Ground-state bootstrap of a loop of three Josephson junctions

Superconducting islands 1 and 2 and the ground, 0, are joined by the junctions 1–0, 1–2 (area 2, flux phase π/2) and 2–0 (area 0.75). A junction of the default area, 1, has capacitance C and Josephson energy 10, in units of e²/2C. H = 4nᵀc⁻¹n + V, where c is the capacitance matrix in units of C, nⱼ = −i ∂/∂φⱼ counts Cooper pairs, with no cut-off, and
  V = −10 cos φ₁ − 7.5 cos φ₂ + 20 sin(φ₁ − φ₂).
Bound the ground energy E₀ on both sides.

Bounds, including derived ones, are rounded outwards (lower ones down, upper ones up). Gaps and growth factors come from the printed numbers.

Here c = [3, −2; −2, 2.75], so the charging energy is (44n₁² + 64n₁n₂ + 48n₂²)/17. For an angle θ, write i[H, θ] = 2κm with [θ, m] = i, and V′ = i[m, V]. The stationarity of m sin tθ is the recursion 2κt⟨m cos tθ m⟩ = ⟨V′ sin tθ⟩ − ½κt³⟨cos tθ⟩. For instance, at t = 1:
  θ = φ₁: κ = 44/17, m = (11n₁ + 8n₂)/11, V′ = (110 sin φ₁ + 60 sin φ₂ + 60 cos(φ₁ − φ₂))/11
    ⟨m cos θ m⟩ = (935 − 242⟨cos φ₁⟩ + 510⟨sin φ₂⟩ − 935⟨cos 2φ₁⟩ − 510⟨cos(φ₁ + φ₂)⟩ + 510⟨cos(φ₁ − φ₂)⟩ + 510⟨sin(2φ₁ − φ₂)⟩)/968
  θ = φ₁ − φ₂: κ = 28/17, m = (3n₁ − 4n₂)/7, V′ = (30 sin φ₁ − 30 sin φ₂ + 140 cos(φ₁ − φ₂))/7
    ⟨m cos θ m⟩ = (255⟨cos φ₁⟩ + 255⟨cos φ₂⟩ − 98⟨cos(φ₁ − φ₂)⟩ − 255⟨cos(2φ₁ − φ₂)⟩ − 255⟨cos(φ₁ − 2φ₂)⟩ + 1190⟨sin(2φ₁ − 2φ₂)⟩)/392
  θ = φ₂: κ = 48/17, m = (2n₁ + 3n₂)/3, V′ = (40 sin φ₁ + 45 sin φ₂ − 40 cos(φ₁ − φ₂))/6
    ⟨m cos θ m⟩ = (765 − 680⟨sin φ₁⟩ − 288⟨cos φ₂⟩ − 680⟨cos(φ₁ + φ₂)⟩ + 680⟨cos(φ₁ − φ₂)⟩ − 765⟨cos 2φ₂⟩ + 680⟨sin(φ₁ − 2φ₂)⟩)/1152

For a real periodic F, H is the local energy ε = (H exp F)/exp F plus a positive form in the operators ∂ⱼ − ∂ⱼF. Take
  F = cos φ₁ + 0.7 cos φ₂ − 2.2 sin(φ₁ − φ₂)
  ∂₁F = −sin φ₁ − 2.2 cos(φ₁ − φ₂)
  ∂₂F = −0.7 sin φ₂ + 2.2 cos(φ₁ − φ₂)
  ε = (−5076 − 6300 cos φ₁ + 1232 sin φ₁ − 4695 cos φ₂ − 1320 sin φ₂ + 1100 cos 2φ₁ + 1120 cos(φ₁ + φ₂) − 1120 cos(φ₁ − φ₂) + 13920 sin(φ₁ − φ₂) + 588 cos 2φ₂ − 1320 sin(2φ₁ − φ₂) − 1232 sin(φ₁ − 2φ₂) − 3388 cos(2φ₁ − 2φ₂))/850
A sum of squares proves ε ≥ −26.4, so E₀ ≥ −26.4. With more harmonics,
  F = 0.77 cos φ₁ + 0.86 cos φ₂ + 0.25 sin φ₂ − 2.42 sin(φ₁ − φ₂) − 0.13 sin(2φ₁ − φ₂) + 0.14 cos(2φ₁ − 2φ₂)
  ε = (−580963 − 791920 cos φ₁ + 166496 sin φ₁ − 431100 cos φ₂ − 44524 sin φ₂ + 67819 cos 2φ₁ − 8944 sin 2φ₁ + 105952 cos(φ₁ + φ₂) + 30800 sin(φ₁ + φ₂) − 105952 cos(φ₁ − φ₂) + 1325164 sin(φ₁ − φ₂) + 81252 cos 2φ₂ + 51600 sin 2φ₂ − 19264 cos(2φ₁ − φ₂) − 179804 sin(2φ₁ − φ₂) − 61336 cos(φ₁ − 2φ₂) − 166496 sin(φ₁ − 2φ₂) − 28028 sin(3φ₁ − φ₂) − 328948 cos(2φ₁ − 2φ₂) + 8944 sin(2φ₁ − 2φ₂) − 49984 cos(3φ₁ − 2φ₂) + 19264 cos(2φ₁ − 3φ₂) − 5600 sin(2φ₁ − 3φ₂) − 4056 cos(4φ₁ − 2φ₂) − 94864 sin(3φ₁ − 3φ₂) − 7280 sin(4φ₁ − 3φ₂) + 5488 cos(4φ₁ − 4φ₂))/85000
Now ε ≥ −26.02, so E₀ ≥ −26.02.

At level L, an operator O combines products of up to L of V's exponentials, and of up to L − 1 with one nⱼ. Every state has ⟨O†O⟩ ≥ 0, and the ground state is stationary and has ⟨O†[H, O]⟩ ≥ 0 too. The least and greatest ⟨H⟩ that they allow bound E₀, by exactly checked semidefinite duals. The gap is from the lower bound to the best trial energy, relative to the zero-point energy, E₀ − min V ≈ 8.01.

L | operators | lower, from ⟨O†O⟩ alone | lower | upper | gap | seconds
1 | 9 | −25.74 | −25.68 | none | 0.050 | 0.06
2 | 33 | −25.287 | −25.2774 | −24.72 | 2.4×10⁻⁴ | 1

Trial states give E₀ ≤ −21.98 (a product state) and E₀ ≤ −25.2755 (all |nⱼ| ≤ 15). With constraints left out at level 2:

restriction | lower | distance from the best trial energy grows by
no exponential multiplies an nⱼ | −25.329 | ×28
only multiples of one term's angle | −25.2787 | ×1.7
no new operator uses φ₁ | −25.2820 | ×3.4
no new operator uses φ₁ − φ₂ | −25.286 | ×5.5
no new operator uses φ₂ | −25.2802 | ×2.5

The constraints bound other means too. The last two columns are uncertified.

mean of | certified at level 2, with ⟨H⟩ ≤ the trial energy | an optimum of ⟨O†O⟩ ≥ 0 at level 1 | product state
cos φ₁ | [0.71822, 0.71878] | 0.72 | 0.77
sin(φ₁ − φ₂) | [−0.87734, −0.87716] | −0.88 | −0.74
cos φ₂ | [0.58529, 0.58576] | 0.59 | 0.64
n₁² | [1.5168, 1.5187] | 1.37 | 1.04
n₁n₂ | [−1.0476, −1.0462] | −0.97 | 0 within 10⁻⁴
cos(φ₁ − φ₂) | [0.21703, 0.21722] | 0.22 | 0.22
n₂² | [1.3662, 1.3678] | 1.24 | 0.93

With a flux phase of 0 on junction 1–2 instead, level 2 and a trial state put E₀ in [−28.8502, −28.8478], lower by at least 3.57. With a flux phase of π on junction 1–2 instead, level 2 and a trial state put E₀ in [−17.7053, −17.7010], higher by at least 7.57. The harmonic approximation min V + ½Σω, with min V ≈ −33.285 and ω ≈ 7.96, 8.66, gives −24.975, which is provably too high.